Two-electron density-matrix bounds for H₂AsSH with its H1–S–As–H2 dihedral at 150°, (4e, 4o)

The model geometry is Cs, with these bond lengths in Å: As–S 2.25; S–H1 1.35; As–H2, As–H3 1.52. Angles: H2–As–S 95°, H1–S–As 94°. Dihedral: H2–As–S–H1 −134°. From there the two halves turn rigidly about As–S, until the dihedral H1–S–As–H2 is 150°. H is the Coulomb Hamiltonian of 4 electrons in the 4 natural orbitals of a singlet CASSCF/cc-pVDZ solution, with 24 inner orbitals kept full. This finite model is defined by its integrals in double precision, and its lower bounds say nothing about the continuum.

Orbitals (main atomic weights):
1: σ(As–H2); As 4p 48%, H2 1s 38%
2: σ(As–S); S 3p 51%, As 4p 36%
3: σ*(As–S); As 4p 45%, S 3p 35%
4: σ*(As–H2); As 4p 46%, H2 1s 45%

The determinant Φ with occupations |2200⟩ lies at −2633.4467 hartree. E is H's lowest singlet eigenvalue, in millihartree (mEh) from there, and −E will be called the correlation energy. How closely does each positivity condition bound E, and what does it forbid?

Energy bounds are rounded outwards (lower ones down, upper ones up). The gaps and percentages that follow come from the printed numbers, and are rounded down where marked ≥.

⟨H⟩ is linear in the one- and two-electron density matrices (the moments), so its minimum under conditions that every state obeys is a lower bound, here certified in interval arithmetic. The minimizing moments are called the optimum. With annihilators a, occupations n = a†a and their total N, ⟨B†B⟩ ≥ 0 for any linear combination B of monomials aa (D), a†a† (Q) or a†a (G). For aaa (T1) or a†aa (T2), the three-electron terms cancel in ⟨B†B + BB†⟩ ≥ 0. The moments are spin-invariant, and obey the sum rules ⟨X(N − 4)⟩ = ⟨XS_z⟩ = 0 for X = 1 or a†a. So the 4 electrons form 3 singlet and 3 triplet pairs, as do the 4 holes. The 86 distinct moments fill blocks of these sizes.
operators | size
D, Q, spin 0 | 10
D, Q, spin 1 | 6
G, spin 0 | 16
G, spin 1 | 16
T1, spin 1/2 | 20
T1, spin 3/2 | 4
T2, spin 1/2 | 64
T2, spin 3/2 | 24

H couples Φ by V = 84 mEh to a function with occupations |2020⟩ that lies Δ = 871 above it, so those two alone reach about Δ/2 − √(V² + Δ²/4) = −8.0. Full CI (20 singlet functions) gives a state Ψ with the leading weights |2200⟩ 0.973, |2020⟩ 0.0093, |0202⟩ 0.0073, |1102⟩ 0.0039, |1120⟩ 0.0034, |2002⟩ 0.00090 and occupations 1.974, 1.970, 0.029, 0.026. Ψ proves E ≤ −28.5645 and is numerically exact, so a lower bound's gap to that is its own slack. Among cheaper upper bounds, CISD (15 functions) gives −28.17 and CISDT (19 functions) gives −28.18.

In the ladder, Pauli caps each spin orbital at one electron. An eigenvalue is the least value of a condition's mean square over B with coefficients of norm 1, and the last column has those below −10⁻⁵ of the next two conditions, at each optimum.
conditions | E ≥ | gap | gap over −E | seconds | eigenvalues
D | −495 | 466.4355 | 1633% | 0.01 | Q −1.0, G −2.0
D+Pauli | −495 | 466.4355 | 1633% | 0.01 | Q −1.0, G −2.0
DQ | −43.30 | 14.7355 | 52% | 0.01 | G −0.12, T1 −0.048
DG | −29.572 | 1.0075 | 3.5% | 0.02 | Q −0.010, T1 −0.0053
DQG | −29.306 | 0.7415 | 2.6% | 0.02 | T1 −0.0020, T2 −0.0035
DQG+T1 | −28.5738 | 0.0093 | 0.033% | 0.03 | T2 −0.00006
DQG+T2 | −28.5649 | 0.0004 | 0.0014% | 0.07 | –
DQG+T1+T2 | −28.5649 | 0.0004 | 0.0014% | 0.08 | –

The D+Pauli optimum violates Q, for example on orbitals 1 [σ(As–H2)] and 2 [σ(As–S)]. Take B₁ = a†₁↑a†₁↓ and B₂ = a†₂↑a†₂↓.
rounded mean of | Ψ | D+Pauli
B₁†B₁ = (1−n₁↑)(1−n₁↓) = 1 − n₁↑ − n₁↓ + n₁↑n₁↓ | 0.009 | −0.133
B₂†B₂ = (1−n₂↑)(1−n₂↓) = 1 − n₂↑ − n₂↓ + n₂↑n₂↓ | 0.011 | −0.134
B₁†B₂ = a₁↓a₁↑a†₂↑a†₂↓ = a†₂↑a†₂↓a₁↓a₁↑ | 0.004 | −0.796
The last column's −0.134 for B₂ is already impossible, and the cross term makes it worse. For B = B₁ + B₂, ⟨B†B⟩ = −0.133 − 0.134 − 2×0.796 = −1.859, against 0.028 in Ψ. In all, Q closes 97% of the D+Pauli gap. Imposing this 2×2 block alone gives E ≥ −300, or 43% of the gain from Q. All of Q on these 2 orbitals gives E ≥ −112.9, or 85% of that gain.

The DQ optimum violates G, for example on orbitals 1 [σ(As–H2)] and 2 [σ(As–S)]. Take B₁ = a†₂↓a₁↓ and B₂ = a†₁↑a₂↑.
rounded mean of | Ψ | DQ
B₁†B₁ = n₁↓(1−n₂↓) = n₁↓ − n₁↓n₂↓ | 0.015 | 0.000
B₂†B₂ = (1−n₁↑)n₂↑ = n₂↑ − n₁↑n₂↑ | 0.013 | 0.000
B₁†B₂ = a†₁↓a₂↓a†₁↑a₂↑ = a†₁↑a†₁↓a₂↓a₂↑ | 0.004 | 0.009
In the last column B₁ has a mean square of about zero, which by Cauchy–Schwarz leaves no room for such a cross term. For B = B₁ − B₂, ⟨B†B⟩ = 0.000 + 0.000 − 2×0.009 = −0.018, against 0.020 in Ψ. In all, G closes 95% of the DQ gap. Imposing this 2×2 block alone gives E ≥ −42.32, or 7.0% of the gain from G. All of G on these 2 orbitals gives E ≥ −39.92, or 24% of that gain.

The DG optimum violates Q, for example on orbitals 1 [σ(As–H2)], 2 [σ(As–S)], 3 [σ*(As–S)] and 4 [σ*(As–H2)]. Take B₁ = a†₄↑a†₄↓, B₂ = a†₃↑a†₃↓, B₃ = a†₂↑a†₂↓ and B₄ = a†₁↑a†₁↓.
rounded mean of | Ψ | DG
B₁†B₁ = (1−n₄↑)(1−n₄↓) = 1 − n₄↑ − n₄↓ + n₄↑n₄↓ | 0.986 | 0.986
B₂†B₂ = (1−n₃↑)(1−n₃↓) = 1 − n₃↑ − n₃↓ + n₃↑n₃↓ | 0.985 | 0.985
B₃†B₃ = (1−n₂↑)(1−n₂↓) = 1 − n₂↑ − n₂↓ + n₂↑n₂↓ | 0.011 | 0.010
B₄†B₄ = (1−n₁↑)(1−n₁↓) = 1 − n₁↑ − n₁↓ + n₁↑n₁↓ | 0.009 | 0.008
B₁†B₂ = a₄↓a₄↑a†₃↑a†₃↓ = a†₃↑a†₃↓a₄↓a₄↑ | 0.002 | 0.006
B₁†B₃ = a₄↓a₄↑a†₂↑a†₂↓ = a†₂↑a†₂↓a₄↓a₄↑ | −0.030 | −0.048
B₁†B₄ = a₄↓a₄↑a†₁↑a†₁↓ = a†₁↑a†₁↓a₄↓a₄↑ | −0.086 | −0.088
B₂†B₃ = a₃↓a₃↑a†₂↑a†₂↓ = a†₂↑a†₂↓a₃↓a₃↑ | −0.096 | −0.096
B₂†B₄ = a₃↓a₃↑a†₁↑a†₁↓ = a†₁↑a†₁↓a₃↓a₃↑ | −0.028 | −0.045
B₃†B₄ = a₂↓a₂↑a†₁↑a†₁↓ = a†₁↑a†₁↓a₂↓a₂↑ | 0.004 | 0.000
For B = B₁ + B₂ + 5B₃ + 5B₄, the last column gives ⟨B†B⟩ = 0.986 + 0.985 + 25×0.010 + 25×0.008 + 2×0.006 − 10×0.048 − 10×0.088 − 10×0.096 − 10×0.045 + 50×0.000 = −0.337, against 0.275 in Ψ. In all, Q closes 26% of the DG gap. Imposing this 4×4 block alone gives E ≥ −29.325, or 93% of the gain from Q.

The DQG optimum violates T1, for example on orbitals 1 [σ(As–H2)], 2 [σ(As–S)], 3 [σ*(As–S)] and 4 [σ*(As–H2)]. Take B₁ = a₄↑a₂↓a₂↑, B₂ = a₄↑a₁↓a₁↑ and B₃ = a₃↑a₂↓a₁↑ (braces are anticommutators).
rounded mean of | Ψ | DQG
{B₁†, B₁} = n₂↑n₂↓n₄↑ + (1−n₂↑)(1−n₂↓)(1−n₄↑) = 1 − n₂↑ − n₂↓ − n₄↑ + n₂↑n₂↓ + n₂↑n₄↑ + n₂↓n₄↑ | 0.0174 | 0.0170
{B₂†, B₂} = n₁↑n₁↓n₄↑ + (1−n₁↑)(1−n₁↓)(1−n₄↑) | 0.0025 | 0.0036
{B₃†, B₃} = n₁↑n₂↓n₃↑ + (1−n₁↑)(1−n₂↓)(1−n₃↑) | 0.0037 | 0.0025
{B₁†, B₂} = [n₄↑ + (1−n₄↑)]a†₂↑a†₂↓a₁↓a₁↑ = a†₂↑a†₂↓a₁↓a₁↑ | 0.0045 | 0.0068
{B₁†, B₃} = [n₂↓ + (1−n₂↓)]a†₂↑a†₄↑a₃↑a₁↑ = a†₂↑a†₄↑a₃↑a₁↑ | −0.0006 | −0.0018
{B₂†, B₃} = [n₁↑ + (1−n₁↑)]a†₁↓a†₄↑a₃↑a₂↓ = a†₁↓a†₄↑a₃↑a₂↓ | 0.0020 | 0.0024
For B = B₁ − 2B₂ + 2B₃, the last column gives ⟨B†B + BB†⟩ = 0.0170 + 4×0.0036 + 4×0.0025 − 4×0.0068 − 4×0.0018 − 8×0.0024 = −0.0122, against 0.0058 in Ψ. In all, T1 closes 99% of the DQG gap. Imposing this 3×3 block alone gives E ≥ −28.843, or 63% of the gain from T1.

T2 closes 99.9% of the DQG gap. Its eigenvalue −0.0035 at that optimum belongs to B = 0.38 a†₃↓a₄↓a₃↑ + 0.34 a†₂↑a₄↑a₁↑ + 0.32 a†₂↓a₄↑a₁↓ + 0.30 a†₁↓a₃↑a₂↓ + 0.29 a†₁↑a₃↑a₂↑ + …

T2 closes 96% of the DQG+T1 gap. Its eigenvalue −0.00006 at that optimum belongs to B = 0.41 n₃↑a₂↑ + 0.39 n₃↓a₂↑ + 0.28 n₄↑a₂↑ − 0.27 n₄↑a₁↑ − 0.26 n₄↓a₁↑ + …

The optima's moments, here and above, are uncertified. In this selection, n with no arrow counts both spins, and S is an orbital's spin.
rounded mean of | Ψ | DQG+T1+T2 | DQG+T1 | DQG | DQ
n₁ | 1.974 | 1.974 | 1.974 | 1.973 | 1.964
n₂ | 1.970 | 1.970 | 1.970 | 1.970 | 1.964
n₃ | 0.029 | 0.029 | 0.029 | 0.030 | 0.036
n₄ | 0.026 | 0.026 | 0.026 | 0.027 | 0.036
a†₃↑a†₃↓a₂↓a₂↑ | −0.096 | −0.096 | −0.096 | −0.096 | −0.122
a†₄↑a†₄↓a₁↓a₁↑ | −0.086 | −0.086 | −0.086 | −0.090 | −0.122
a†₄↑a†₄↓a₂↓a₂↑ | −0.030 | −0.030 | −0.030 | −0.043 | −0.046
S₁·S₂ | −0.006 | −0.006 | −0.006 | −0.004 | 0.002

So −28.5649 ≤ E ≤ −28.5645. CISD provably holds at least 28.17/29.306 ≥ 96.1% of the correlation energy by DQG, and 28.17/28.5649 ≥ 98.6% by DQG+T1+T2.